Moment hierarchy for the spin-1/2 XXZ model on a bond-depleted simple cubic lattice, J = (1, 0.5, 1, 0.3), Δ = 0.5

Spins 1/2 with Pauli matrices X, Y, Z sit on an infinite simple cubic lattice with 1/6 of its bonds removed. Its 3D cell has eight sites (A1 to A4, B1 to B4), and B1(−1,0,0) is B1 shifted by (−1,0,0) cells. Each cell's 20 bonds form four symmetry classes:
class 1, J₁ = 1: A1–B1, A1–B1(−1,0,0), A2–B4, A2–B4(−1,0,0), A3–B3, A3–B3(−1,0,0), A4–B2, A4–B2(−1,0,0) (making chains)
class 2, J₂ = 0.5: A1–A2(0,0,1), A1–A3(0,1,0), A2–A4(0,1,0), A3–A4(0,0,1) (making squares)
class 3, J₃ = 1: A1–A2, A1–A3, A2–A4, A3–A4 (making squares)
class 4, J₄ = 0.3: B1–B3, B1–B4, B2–B3, B2–B4 (making squares)
H = Σ J (XᵢXⱼ + YᵢYⱼ + Δ ZᵢZⱼ) counts each bond once, with Δ = 0.5. Bound the ground-state energy per site, e.

Bounds and proved ranges are rounded outwards (lower ends down, upper ends up). Gaps and percentages come from the printed numbers.

Let t₁, t₂, t₃, t₄ be the means of ⟨XX + YY⟩ over each class and z₁, z₂, z₃, z₄ those of ⟨ZZ⟩ over each class. Then e = t₁ + 0.25 t₂ + 0.5 t₃ + 0.15 t₄ + 0.5 z₁ + 0.125 z₂ + 0.25 z₃ + 0.075 z₄. Averaged over spin rotations about z, a bond has ⟨XX⟩ = ⟨YY⟩ = t/2. One bond splits into blocks with ZZ = −1 and 1, with levels −2.5, 1.5, 0.5 in classes 1 and 3; −1.25, 0.75, 0.25 in class 2; −0.75, 0.45, 0.15 in class 4. Term by term, e ≥ −(3/2) × 2.5 − (1/2) × 1.25 − (1/2) × 0.75 = −4.7500.

Any state bounds e from above. These repeat a unit along the given cell vectors, perhaps with commuting or disjoint gates on top, so that interval arithmetic can evaluate them on the infinite lattice.
optimized unit | repeated by | e ≤
eight unentangled spins | (1,0,0) (0,1,0) (0,0,1) | −1.9 + 10⁻⁶
eight spins with 20 commuting gates exp(−iθSᶻSᶻ), one a bond, in local axes | (1,0,0) (0,1,0) (0,0,1) | −2.1739
one 16-site cluster | (2,0,0) (0,1,0) (0,0,1) | −2.1346
one 16-site cluster joined by two 4-site gates | (2,0,0) (0,1,0) (0,0,1) | −2.1828

The matrix ⟨P†Q⟩ over any list of operators is positive semidefinite in every state. A ground state averaged over symmetries keeps its energy, so entries can be equated under translations and 16 point operations, and many vanish or coincide by spin symmetries and time reversal. Optimizing over the remaining entries, or moments, is a semidefinite program, whose dual certificate is verified in interval arithmetic. Lists are centred on A1 and B1, with 1 included, and reach is the sum of an operator's sites' distances from the centre, in bonds. For example, with A1, B1, A2(0,0,1), A2 as sites 0 to 3, the matrix's real part includes
P \ Q | X₀ | X₁ | X₂ | iZ₀Y₂ | iZ₀Y₃
X₀ | 1 | (1/2)t₁ | (1/2)t₂ | (1/2)t₂ | (1/2)t₃
X₁ | (1/2)t₁ | 1 | ⟨X₁X₂⟩ | 0 | 0
X₂ | (1/2)t₂ | ⟨X₁X₂⟩ | 1 | −z₂ | 0
iZ₀Y₂ | (1/2)t₂ | 0 | −z₂ | 1 | ⟨Y₂Y₃⟩
iZ₀Y₃ | (1/2)t₃ | 0 | 0 | ⟨Y₂Y₃⟩ | 1

rung | operators added (how many at each centre) | moments | e ≥ | relative gap to −2.1828 | seconds
1 | X, Y, Z to reach 1 (21+15); H's own bond strings to reach 1 (18+12) | 26 | −2.5554 | 17% | <0.1
2 | X, Y, Z to reach 2 (75+48) | 112 | −2.5554 | 17% | <0.1
3 | other Pauli strings on bonds to reach 1 (36+24) | 112 | −2.3745 | 8.8% | <0.1
4 | products of spins two steps apart to reach 2 (297+153) | 1131 | −2.3054 | 5.6% | 0.8
5 | three-spin products to reach 2 (405+162) | 1131 | −2.3004 | 5.4% | 1
6 | H's own bond strings to reach 3 (96+60); other Pauli strings on bonds to reach 3 (192+120) | 3861 | −2.2755 | 4.2% | 12
Three-spin products live on connected triples.

Starting from rung 5's −2.3004, each group of operators is either dropped or extended by one shell, and the extensions' gains were used to choose rung 6:
operators | e ≥ if dropped | next reach (how many) | moments | e ≥ if extended
X, Y, Z | −2.3004 | not run | – | –
H's own bond strings | −2.3004 | 3 (96+60) | 2430 | −2.2956
other Pauli strings on bonds | −2.3004 | 3 (192+120) | 2646 | −2.2758
products of spins two steps apart | −2.3601 | not run | – | –
three-spin products | −2.3054 | not run | – | –
Dropping products of spins two steps apart costs most, 0.0597 or 51% of that rung's gap. Of the extensions that were run, that of other Pauli strings on bonds gains most, 0.0246 or 21% of that rung's gap. Adding other Pauli strings on bonds gained 0.1809 at first, but none of that is lost by dropping them now.

Rung 6 raises the −4.7500 found by hand to −2.2755, with a separate certificate that isn't printed. So −2.2755 ≤ e ≤ −2.1828, which is 0.2828 to 0.3755 below the unentangled state's −1.9. Quantum Monte Carlo on 1728 sites at temperature 1/10 gives an uncertified −2.2025 ± 0.0006, 79% of the way from the lower bound to the upper. Minimizing and maximizing a mean under rung 5 and e ≤ −2.1828 bounds it too.
symmetry-averaged mean | rung 6, uncertified | best trial state | proved range
t₁ | −1.188 | −1.147 | −1.316 to −0.953
t₂ | −0.857 | −0.786 | −1.148 to −0.208
t₃ | −1.027 | −1.032 | not run
t₄ | −1.014 | −0.981 | not run
z₁ | −0.283 | −0.250 | not run
z₂ | −0.074 | 0.000 | not run
z₃ | −0.184 | −0.172 | not run
z₄ | −0.141 | −0.106 | −0.496 to 0.205
XX on A1–A4 (2 steps) | 0.427 | not run | 0.075 to 0.612
XX on A1–B3 (2 steps) | 0.449 | not run | 0.268 to 0.533
XX on A1–B2 (3 steps) | −0.446 | not run | −0.619 to 0.019
XX on A1–B2(0,1,0) (3 steps) | −0.431 | not run | not run
XX on A1–A4(1,0,0) (4 steps) | 0.521 | not run | not run

At other values of Δ, rung 5 and a state with commuting gates, its repeating unit and angles chosen afresh for each row, give these bounds, beside some of the rung's uncertified means:
Δ | e ≥ | e ≤ | relative gap | z₁ | z₂ | z₃ | z₄ | XX on A1–A4
−0.1 | −2.0753 | −2.0039 | 3.6% | −0.21 | −0.06 | −0.13 | −0.10 | 0.48
0.1 | −2.1404 | −2.0528 | 4.3% | −0.24 | −0.06 | −0.15 | −0.12 | 0.46
0.3 | −2.2152 | −2.1098 | 5.0% | −0.27 | −0.07 | −0.17 | −0.14 | 0.45
0.7 | −2.3962 | −2.2444 | 6.8% | −0.35 | −0.09 | −0.22 | −0.19 | 0.40
0.9 | −2.5090 | −2.3205 | 8.1% | −0.42 | −0.15 | −0.29 | −0.27 | 0.35
1.3 | −2.9491 | −2.8430 | 3.7% | −0.80 | −0.66 | −0.72 | −0.75 | 0.10